12 repelling beads joined by 11 springs into a tree

Classical beads a to l move in three dimensions. Each of the springs ab, bc, bl, cd, de, di, dj, dk, ef, eg, eh has the energy r²/2, and each of the 66 pairs of beads adds −ln r, r being their distance. Springs can cross. Enclose the lowest energy E₀.

Bounds are rounded outwards (lower ones down, upper ones up), the best c down, and energies in other dimensions up. Unless stated otherwise, gaps come from the printed bounds, and shares of the gap are rounded so that they add up.

For any w > 0, −ln r ≥ m(w) − wr²/2 with m = (1 + ln w)/2, and equality at w = 1/r². Giving each pair a weight w leaves Σ m(w) plus a quadratic form in the positions, with the matrix Ω = L − L(w), where L is the springs' graph Laplacian and L(w) that of the weights. So Ω ⪰ 0 proves E₀ ≥ Σ m(w).

Equal weights. The degrees are 1, 3, 2, 5, 4, 1, 1, 1, 1, 1, 1, 1, and det(λ − L) = λ(λ − 1)⁵(λ − 4)(λ⁵ − 13λ⁴ + 53λ³ − 73λ² + 29λ − 3). Its lowest nonzero root, 0.16214, must cover the eigenvalue 12w of L(w), so w = 0.01351 (rounded down) and E₀ ≥ −109.05.

Paths. There are 11, 20, 18, 11, 6 pairs at graph distances D = 1, 2, 3, 4, 5. Try w = c/D². By Cauchy–Schwarz a pair's r² is at most D times the sum of r² along a shortest path, so it loads each spring there by c/D, shared equally among such paths. The loads, divided by c, are
de: 1 + 7/2 + 13/3 + 5/4 + 6/5 = 11.2833
cd: 1 + 5/2 + 9/3 + 11/4 + 6/5 = 10.45
bc: 1 + 3/2 + 6/3 + 11/4 + 6/5 = 8.45
di dj dk: 1 + 4/2 + 4/3 + 2/4 = 4.8333
ef eg eh: 1 + 3/2 + 4/3 + 1/4 + 2/5 = 4.4833
ab bl: 1 + 2/2 + 1/3 + 4/4 + 3/5 = 3.9333
Loads up to 1 keep Ω ⪰ 0, so c ≈ 0.08863. The unrounded c gives m ≈ −0.7117, −1.4048, −1.8103, −2.0980, −2.3211 and E₀ ≥ −105.52. Testing Ω directly allows c = 0.139, for −90.67.

Free weights. E is convex in the Gram matrix of the beads, so its minimum in 11 dimensions is easy to find, and its unrounded distances give the best w, here rounded down.
pairs | D | r | w | m | r in 3D
ab bl | 1 | 1.734 | 0.332 | −0.0513 | 1.73
bc | 1 | 3.139 | 0.101 | −0.6463 | 3.14
cd | 1 | 3.793 | 0.0695 | −0.8332 | 3.79
de | 1 | 4.139 | 0.0583 | −0.9211 | 4.14
di dj dk | 1 | 1.627 | 0.377 | 0.0122 | 1.62
ef eg eh | 1 | 1.886 | 0.281 | −0.1347 | 1.88
ac cl | 2 | 4.684 | 0.0455 | −1.0450 | 4.68
al | 2 | 1.917 | 0.272 | −0.1510 | 1.91
bd | 2 | 6.932 | 0.0208 | −1.4364 | 6.93
ce | 2 | 7.932 | 0.0158 | −1.5739 | 7.94
ci cj ck | 2 | 4.012 | 0.0621 | −0.8895 | 4.01
df dg dh | 2 | 5.644 | 0.0313 | −1.2321 | 5.65
ei ej ek | 2 | 4.561 | 0.048 | −1.0183 | 4.57
fg fh gh | 2 | 2.283 | 0.191 | −0.3277 | 2.27
ij ik jk | 2 | 2.810 | 0.126 | −0.5357 | 2.80
ad dl | 3 | 8.433 | 0.014 | −1.6343 | 8.43
be | 3 | 11.072 | 0.00815 | −1.9049 | 11.08
bi bj bk | 3 | 6.999 | 0.0204 | −1.4461 | 7.00
cf cg ch | 3 | 9.374 | 0.0113 | −1.7415 | 9.38
fi fj fk gi gj gk hi hj hk | 3 | 5.988 | 0.0278 | −1.2914 | 5.82–6.34
ae el | 4 | 12.554 | 0.00634 | −2.0304 | 12.56
ai aj ak il jl kl | 4 | 8.466 | 0.0139 | −1.6379 | 8.30–8.62
bf bg bh | 4 | 12.490 | 0.00641 | −2.0249 | 12.50
af ag ah fl gl hl | 5 | 13.961 | 0.00513 | −2.1363 | 13.89–14.05
Ω has the diagonal 0.273, 2.126, 1.503, 3.599, 2.918, 0.194, 0.194, 0.194, 0.129, 0.129, 0.129, 0.273, and exact elimination finds only the positive pivots 0.273, 0.492, 0.233, 0.524, 1.82, 0.003, 0.003, 0.003, 0.002, 0.002, 0.0007. So E₀ ≥ −79.272. Weights of 14 digits (0.03 s) give −79.193, and with the best of 150 descents in 3D,
−79.193 ≤ E₀ ≤ −79.176.

Relative to the spring energy, which the virial theorem fixes at 33, the gap is 91% with equal weights, 80% with paths, 35% with the best c and 0.052% with free weights. The relaxed optimum spans 6 dimensions (numerically), with Σx² = 306, 3.95, 3.95, 2.61, 2.61, 1.84 along its principal axes. The trial has Σx² = 306, 8.33, 6.52. Of the gap, from unrounded values, under 0.1% is the quadratic form Ω, and the tangents lose over 99.9%, led by the rows of fi (90.2%) and ai (8.3%). The best energies found in 1D (−73.660) and in 2D (−78.395) obey the same bound.